The lowest P° level of four bosons on a centre of charge 6, by projecting the repulsion

Four identical spinless bosons of unit mass and charge −1 move around a fixed charge Z = 6. In the continuum and in atomic units, H = Σᵢ(pᵢ²/2 − 6/rᵢ) + Σᵢ<ⱼ 1/rᵢⱼ. The sector P° has L = 1 and odd parity, with multiplets at E₁ ≤ E₂ ≤ …. Enclose E₁.

Bounds and ranges are rounded outwards (lower ends down, upper ends up), with the blocks' levels rounded down. The shares kept and each step's gap come from the printed numbers.

Without repulsion the orbitals lie at −18/n², and P° begins with 1s³2p at −58.5; 1s³3p at −56. So E₁ ≥ −58.5. As Z → ∞ the lowest level becomes 1s³2p. The hydrogenic Slater integrals of 1s³2p, in units of Z, are F⁰ = 5/8 for 1s²; F⁰ = 59/243, G¹ = 112/2187 for 1s2p.

For a projector P on pair functions, Cauchy–Schwarz gives 1/r₁₂ ≥ P(P r₁₂ P)⁻¹P (Bazley). With a single function this replaces ⟨1/r₁₂⟩ by 1/⟨r₁₂⟩. At Z = 6 the six pairs of 1s³2p P° are:
pair | number | ⟨1/r₁₂⟩ | ⟨r₁₂⟩ | share kept
1s² S | 3 | F⁰ = 3.750 | 0.3646 | 73%
1s2p P° | 3 | F⁰ + G¹/3 = 1.559 | 0.8514 | 75%
Summed over pairs, that keeps 11.8 of a repulsion of 15.9.

Let P cover all pairs from 1s, 2p, so that a boson outside this set feels no repulsion. Lower all omitted orbitals of each l to the first of them, written for instance ≥3p (Fox). This comparison Hamiltonian splits into blocks. The inner block, with all four in the set, has two states, starting at −46.719. The others have infinitely degenerate levels. Here are the lowest few, one for each symmetry of the core, which is named by its largest component:
1s³ S + ≥3p: −45.742 − 18/9 ≥ −47.742
1s²2p P° + ≥2s: −35.399 − 18/4 ≥ −39.899
The first undercuts −46.719, so E₁ ≥ −47.742.

Next we add hydrogenic shells or compact orbitals r^(l+j) exp(−12r), j = 0, 1, …, whose one-boson levels are also replaced by lower bounds. Compact (1,1) means one s and one p in all. At each step E₁ lies above the lesser of the two block columns, and below full CI in the same orbitals, all verified in interval arithmetic. Gaps are relative to 13.852, the best CI energy's rise above −58.5, and times leave out the integrals and the other moves.
step | added | states | inner block's lowest level | lowest other block | CI | gap | seconds | other moves tried, and their gaps
1 | 1s, 2p | 2 | −46.719 | S + ≥3p at −47.742 | −42.580 | 37% | 0.06 | –
2 | 3p–4p | 21 | −46.910 | S + ≥5p at −46.441 | −43.842 | 22% | 0.02 | compact (1,1): 25%
3 | compact (1,1) | 96 | −45.644 | S + ≥5p at −45.170 | −44.137 | 11% | 0.02 | 5p: 22%
4 | compact (2,2,1) | 495 | −45.119 | S + ≥5p at −44.666 | −44.469 | 4.7% | 0.09 | 5p: 11%
5 | compact (3,3,2,1) | 1998 | −44.922 | S + ≥5p at −44.493 | −44.594 | 2.4% | 0.4 | 5p: 4.7%; 3d: 4.6%
6 | compact (5,4,3,2) | 6617 | −44.838 | S + ≥5p at −44.427 | −44.640 | 1.4% | 0.6 | 5p: 2.4%; 3d: 2.3%
7 | compact (7,6,5,4,3) | 49356 | −44.771 | S + ≥5p at −44.377 | −44.648 | 0.89% | 8.4 | 5p: 1.4%; 3d: 1.3%
Step 2 moves the limiting block's ≥3p to ≥5p, worth 18(1/9 − 1/25) = 1.28, and the bound, now set by the inner block, gains 0.832. Thus −44.771 ≤ E₁ ≤ −44.648, from step 7.

These diagnostics are uncertified, and use unrounded values. The last CI state's repulsion of 11.8 comes mainly from the pair symmetries below. The fourth column is the share that the projection misses in each step's own CI state. The last is how far the lowest inner level, whichever state that then is, falls if this symmetry's repulsion is dropped.
symmetry | pairs | repulsion | missed at steps 1–7 | fall
S | 3.00 | 9.65 | 27%, 26%, 6.5%, 2.9%, 2.0%, 1.6%, 1.1% | 10.3
P° | 3.00 | 2.19 | 25%, 3.4%, 2.9%, 2.3%, 1.7%, 1.3%, 0.62% | 3.40
In all 0.12 is missed, 89% of it in S pairs, against a last gap of 0.123. Traces aside, the CI state (in brackets, the inner block's) has 2.997 (2.997) s and 1.003 (1.003) p bosons, and in unscreened orbitals it includes 50% (51%) 1s³2p and 46% (45%) 1s³3p.

The P° continuum starts at the lowest S level of three bosons, which a separate calculation puts in [−43.56, −43.55]. So E₁ is bound by 1.08 to 1.23. With the inner block's next level in place of its lowest, the lower bound on E₂ first clears −44.648 at step 5, with −44.493, and reaches −44.377 at step 7, which proves E₂ − E₁ ≥ 0.271.

Beyond first order, Δ = E₁ + (13/8)Z² − 2.65461Z lies in [−2.199, −2.075]. Projection and CI at other charges give:
Z = 4 (1s, 2p–6p + 25 compact): E₁ in [−17.520, −17.421], Δ in [−2.139, −2.039]
Z = 10 (1s, 2p–3p + 25 compact): E₁ in [−138.318, −138.036], Δ in [−2.365, −2.082]